Ground-state bootstrap of a ring of double wells with one diagonal

On the whole of ℝ⁴, with ħ = 1, H = ½(p_x² + p_y² + p_z² + p_w²) + V and
  V = −0.5(x² + y² + z² + w²) + (x⁴ + y⁴ + z⁴ + w⁴) + (x² − w²)² + 0.5(x²y² + x²z² + y²z² + z²w²).
Bound the ground energy E₀ on both sides.

Bounds, including derived ones, are rounded outwards (lower ones down, upper ones up). Widths, growth factors and percentages come from the printed numbers, and keep two significant digits.

Expanded, V = 2x⁴ + 0.5x²y² + 0.5x²z² − 2x²w² + y⁴ + 0.5y²z² + z⁴ + 0.5z²w² + 2w⁴ − 0.5x² − 0.5y² − 0.5z² − 0.5w². The ground state is invariant under w → −w, z → −z, y → −y and x → −x. The partial derivatives of V are
  V_x = 8x³ + xy² + xz² − 4xw² − x
  V_y = x²y + 4y³ + yz² − y
  V_z = x²z + y²z + 4z³ + zw² − z
  V_w = −4x²w + z²w + 8w³ − w
Stationarity, ⟨[H, O]⟩ = 0, gives
  O = xp_x: ⟨p_x²⟩ = 8⟨x⁴⟩ + ⟨x²y²⟩ + ⟨x²z²⟩ − 4⟨x²w²⟩ − ⟨x²⟩
  O = yp_y: ⟨p_y²⟩ = ⟨x²y²⟩ + 4⟨y⁴⟩ + ⟨y²z²⟩ − ⟨y²⟩
  O = zp_z: ⟨p_z²⟩ = ⟨x²z²⟩ + ⟨y²z²⟩ + 4⟨z⁴⟩ + ⟨z²w²⟩ − ⟨z²⟩
  O = wp_w: ⟨p_w²⟩ = −4⟨x²w²⟩ + ⟨z²w²⟩ + 8⟨w⁴⟩ − ⟨w²⟩
So E₀ = ⟨ε⟩, with ε = 6x⁴ + 1.5x²y² + 1.5x²z² − 6x²w² + 3y⁴ + 1.5y²z² + 3z⁴ + 1.5z²w² + 6w⁴ − x² − y² − z² − w².

Every state has ⟨O†O⟩ ≥ 0, and the ground state also has ⟨O†[H, O]⟩ ≥ 0, as O cannot lower its energy. For O = ∂_x + W, with a polynomial W, these are ⟨P⟩ ≥ 0 and ⟨N⟩ ≥ 0, where
  P = xV_x + W² − W_x, N = ½V_xx − 2WV_x + 0.5|∇W|², and likewise in the other variables.

From below:
  O = ∂_x + 1.2x: P₁ = 8x⁴ + x²y² + x²z² − 4x²w² + 0.44x² − 1.2
  O = ∂_y + 1.2y: P₂ = x²y² + 4y⁴ + y²z² + 0.44y² − 1.2
  O = ∂_z + 1.3z: P₃ = x²z² + y²z² + 4z⁴ + z²w² + 0.69z² − 1.3
  O = ∂_w + 1.1w: P₄ = −4x²w² + z²w² + 8w⁴ + 0.21w² − 1.1
  ε − 0.5P₁ − 0.5P₂ − 0.5P₃ − 0.5P₄ = 2x⁴ + 0.5x²y² + 0.5x²z² − 2x²w² + y⁴ + 0.5y²z² + z⁴ + 0.5z²w² + 2w⁴ − 1.22x² − 1.22y² − 1.345z² − 1.105w² + 2.4
This equals 1.36 + vᵀGv, where the positive pivots of G's Gaussian elimination show that it is a sum of squares:
  v = (w², z², y², x², 1), G = [2, 0.25, 0, −1, −0.5525; 0.25, 1, 0.25, 0.25, −0.6725; 0, 0.25, 1, 0.25, −0.61; −1, 0.25, 0.25, 2, −0.61; −0.5525, −0.6725, −0.61, −0.61, 1.04], pivots ≈ 2.0, 0.97, 0.94, 1.3, 0.039
Hence E₀ ≥ 1.36.

From above:
  O = ∂_x + 3.7x: N₅ = −59.2x⁴ − 7.4x²y² − 7.4x²z² + 29.6x²w² + 19.4x² + 0.5y² + 0.5z² − 2w² + 6.345
  O = ∂_y + 2.6y: N₆ = −5.2x²y² − 20.8y⁴ − 5.2y²z² + 0.5x² + 11.2y² + 0.5z² + 2.88
  O = ∂_z + 2.5z: N₇ = −5x²z² − 5y²z² − 20z⁴ − 5z²w² + 0.5x² + 0.5y² + 11z² + 0.5w² + 2.625
  O = ∂_w + 3.8w: N₈ = 30.4x²w² − 7.6z²w² − 60.8w⁴ − 2x² + 0.5z² + 19.6w² + 6.72
  −ε − 0.13N₅ − 0.18N₆ − 0.18N₇ − 0.12N₈ = 1.696x⁴ + 0.398x²y² + 0.362x²z² − 1.496x²w² + 0.744y⁴ + 0.336y²z² + 0.6z⁴ + 0.312z²w² + 1.296w⁴ − 1.462x² − 1.171y² − 1.195z² − 1.182w² − 2.62215
This equals −4.2 + vᵀGv:
  v = (w², z², y², x², 1), G = [1.296, 0.156, 0, −0.748, −0.591; 0.156, 0.6, 0.168, 0.181, −0.5975; 0, 0.168, 0.744, 0.199, −0.5855; −0.748, 0.181, 0.199, 1.696, −0.731; −0.591, −0.5975, −0.5855, −0.731, 1.57785], pivots ≈ 1.3, 0.58, 0.70, 1.1, 0.056
Hence E₀ ≤ 4.2.

Give weight 1 to x, y, z and w and weight 2 to each momentum. Both conditions, for all O up to a total weight, and stationarity, for products of two such O, form a semidefinite program in the moments. Its least and greatest ⟨H⟩ bound E₀, and its duals are checked exactly. The width between the bounds is relative to the zero-point energy, E₀ − min V ≈ 2.68.

constraints | free moments | lower | upper | width | seconds
⟨V⟩ with position moments only | 14 | −0.1710 | none | — | 0.05
weight 2, without ⟨O†[H, O]⟩ ≥ 0 | 14 | 1.40 | none | — | 0.1
weight 2 (19 operators) | 14 | 1.40 | 4.14 | 1.0 | 0.1
weight 3 (55 operators) | 40 | 2.489 | 2.69 | 0.075 | 0.3
weight 4 (140 operators) | 93 | 2.50619 | 2.5113 | 0.0019 | 2
weight 5 (316 operators) | 205 | 2.5064248 | 2.506448 | 8.7×10⁻⁶ | 19

Trial states give E₀ ≤ 2.5144 (Hartree product) and E₀ ≤ 2.5064288 (15 oscillator states a variable). The bootstrap's upper bound passes the first at weight 4.

With constraints left out at weight 4, each bound's distance from the opposite end of the best interval, [2.5064248, 2.5064288], grows by the factor in brackets:

restriction | lower | upper
momenta appear in no product | 2.473 (×140) | 4.14 (×340)
⟨O†O⟩ only without momenta | 1.64 (×3600) | 2.92 (×85)
⟨O†[H, O]⟩ ≥ 0 only to weight 3, stationarity kept | 2.489 (×73) | 2.69 (×38)
no O of weight 4 acts on y | 2.5030 (×14) | 2.557 (×10)
no O of weight 4 acts on w | 2.4993 (×30) | 2.587 (×17)

The same constraints bound other means. The further columns are uncertified.

mean of | certified at weight 4 | a loose optimum at weight 2, without ⟨O†[H, O]⟩ ≥ 0 | Hartree product state
x² | [0.2576, 0.2600] | 0.4238 | 0.26
y² | [0.3030, 0.3046] | 0.41 | 0.30
z² | [0.2931, 0.2945] | 0.37 | 0.29
w² | [0.2638, 0.2664] | 0.45 | 0.26
x²y² | [0.0761, 0.0778] | 0.18 | 0.078
z²w² | [0.0752, 0.0768] | 0.17 | 0.077
y²w² | [0.0796, 0.0815] | 0.19 | 0.080
x⁴ | [0.1764, 0.1776] | 0.1796 | 0.17
p_x² | [1.0078, 1.0113] | 0.59 | 1.01

The loose optimum has ⟨x⁴⟩/⟨x²⟩² = 1.00, as if |x| took a single value, while the true ratio is in [2.609, 2.677]. O = y − 0.02x²y − 0.09y³ − 0.02yz² has zero mean, ⟨O[H, O]⟩ ≤ 0.4173 and ⟨O²⟩ ≥ 0.2551, so E₁ − E₀ ≤ 1.636 (diagonalization gives 1.625). A Gaussian with variances 0.24, 0.29, 0.28 and 0.24 gives E₀ ≤ 2.6003, above the best upper bound by 3.5% of the zero-point energy.